Ground-state positivity for four Pauli strings on five qubits

Each site has a spin ½ with Pauli matrices X, Y, Z, and a string is a product of these. Without a trial state, bound ⟨O⟩ from below in every ground state, for
  (a) H = Z₁Y₂ + X₂X₃ + X₂Z₅ − Z₃Y₄
    O = Z₃Y₄
  (b) H = −3Z₁Y₂ + 2X₂X₃ + 3X₂Z₅ − 2Z₃Y₄
    O = Z₁Y₂
  (c) H = −2Z₁Y₂ + 2X₂X₃ − 3X₂Z₅ + Z₃Y₄
    O = −Z₃Y₄
  (d) H = −Z₁Y₂ − 2X₂X₃ + 2X₂Z₅ + 2Z₃Y₄
    O = −Z₃Y₄

Lower bounds are rounded down. Percentages come from the rounded numbers as printed.

(a) No operator A can lower a ground state's energy E₀, so ⟨A†[H, A]⟩ = ⟨A†(H − E₀)A⟩ ≥ 0. Write Re for the Hermitian part. Squares have nonnegative means in any state. Take
  A₁ = 4Z₄ + 3iZ₃X₄
    [H, A₁] = 6X₂Y₃X₄ − 8iZ₃X₄ − 6Z₄
    Re(A₁†[H, A₁]) = −48 − 18X₂X₃ + 50Z₃Y₄
  A₂ = 3 − 2Z₃Y₄ + 2X₂X₃
    A₂² = 17 − 12Z₃Y₄ + 12X₂X₃
Let W = 2Re(A₁†[H, A₁]) + 3A₂², and compare it with O term by term:
operator | coefficient in W | in 64·O
Z₃Y₄ | 2·50 + 3·(−12) = 64 | 64
X₂X₃ | 2·(−18) + 3·12 = 0 | 0
1 | 2·(−48) + 3·17 = −45 | 0
So 64·O = W + 45. As ⟨W⟩ ≥ 0, ⟨O⟩ ≥ 45/64 ≥ 0.7031.

Numerically (uncertified) the least mean is 0.789, of which the bound proves 89%.

(b) A commutator with H has mean 0 in any eigenstate. Take
  A₁ = 4Z₂ + 8iZ₁X₂ − iY₂Z₅
    [H, A₁] = −24iZ₁X₂ − 42Z₂ − 16iY₂X₃ + 4Z₂X₃Z₅ − 24iY₂Z₅
    Re(A₁†[H, A₁]) = −336 + 432Z₁Y₂ − 68X₂X₃ + 32X₃Z₅ − 54X₂Z₅ − 32Z₁Y₂X₃Z₅
  i[H, Z₁Z₂Z₅]/2 = 3X₂Z₅ + 2Z₁Y₂X₃Z₅ + 3Z₁Y₂, whose mean is 0
Let W = Re(A₁†[H, A₁]) + 16(i[H, Z₁Z₂Z₅]/2):
operator | in W | in 480·O
Z₁Y₂ | 432 + 16·3 = 480 | 480
X₂X₃ | −68 | 0
X₃Z₅ | 32 | 0
X₂Z₅ | −54 + 16·3 = −6 | 0
Z₁Y₂X₃Z₅ | −32 + 16·2 = 0 | 0
1 | −336 | 0
So 480·O = W + 336 + 68X₂X₃ − 32X₃Z₅ + 6X₂Z₅. As ⟨W⟩ ≥ 0 and no string's mean exceeds 1 in size, ⟨O⟩ ≥ (336 − 68 − 32 − 6)/480 = 23/48 ≥ 0.4791.

Numerically the least mean is 0.607, of which the bound proves 79%.

(c) Take
  A₁ = 7Z₄ − 3iZ₃X₄
    [H, A₁] = −12X₂Y₃X₄ + 14iZ₃X₄ − 6Z₄
    Re(A₁†[H, A₁]) = −84 − 36X₂X₃ − 116Z₃Y₄
  A₂ = 10Y₃ + 5iX₃Y₄ − 9iX₂Z₃
    A₂†A₂ = 206 + 100Z₃Y₄ + 180X₂X₃
Let W = 5Re(A₁†[H, A₁]) + A₂†A₂:
operator | in W | in 480·O
Z₃Y₄ | 5·(−116) + 100 = −480 | −480
X₂X₃ | 5·(−36) + 180 = 0 | 0
1 | 5·(−84) + 206 = −214 | 0
So 480·O = W + 214. Thus ⟨O⟩ ≥ 107/240 ≥ 0.4458.

Numerically the least mean is 0.505, of which the bound proves 88%.

(d) Take
  A₁ = 4X₄ + 3iZ₃Z₄
    [H, A₁] = −12X₂Y₃Z₄ − 16iZ₃Z₄ − 12X₄
    Re(A₁†[H, A₁]) = −96 + 36X₂X₃ − 100Z₃Y₄
  A₂ = 2Z₃Y₄ + 2X₂X₃ − 3iX₂Y₃Y₄
    A₂†A₂ = 17 − 12X₂X₃ + 12Z₃Y₄
Let W = Re(A₁†[H, A₁]) + 3A₂†A₂:
operator | in W | in 64·O
Z₃Y₄ | −100 + 3·12 = −64 | −64
X₂X₃ | 36 + 3·(−12) = 0 | 0
1 | −96 + 3·17 = −45 | 0
So 64·O = W + 45. Thus ⟨O⟩ ≥ 45/64 ≥ 0.7031.

Numerically the least mean is 0.733, of which the bound proves 96%.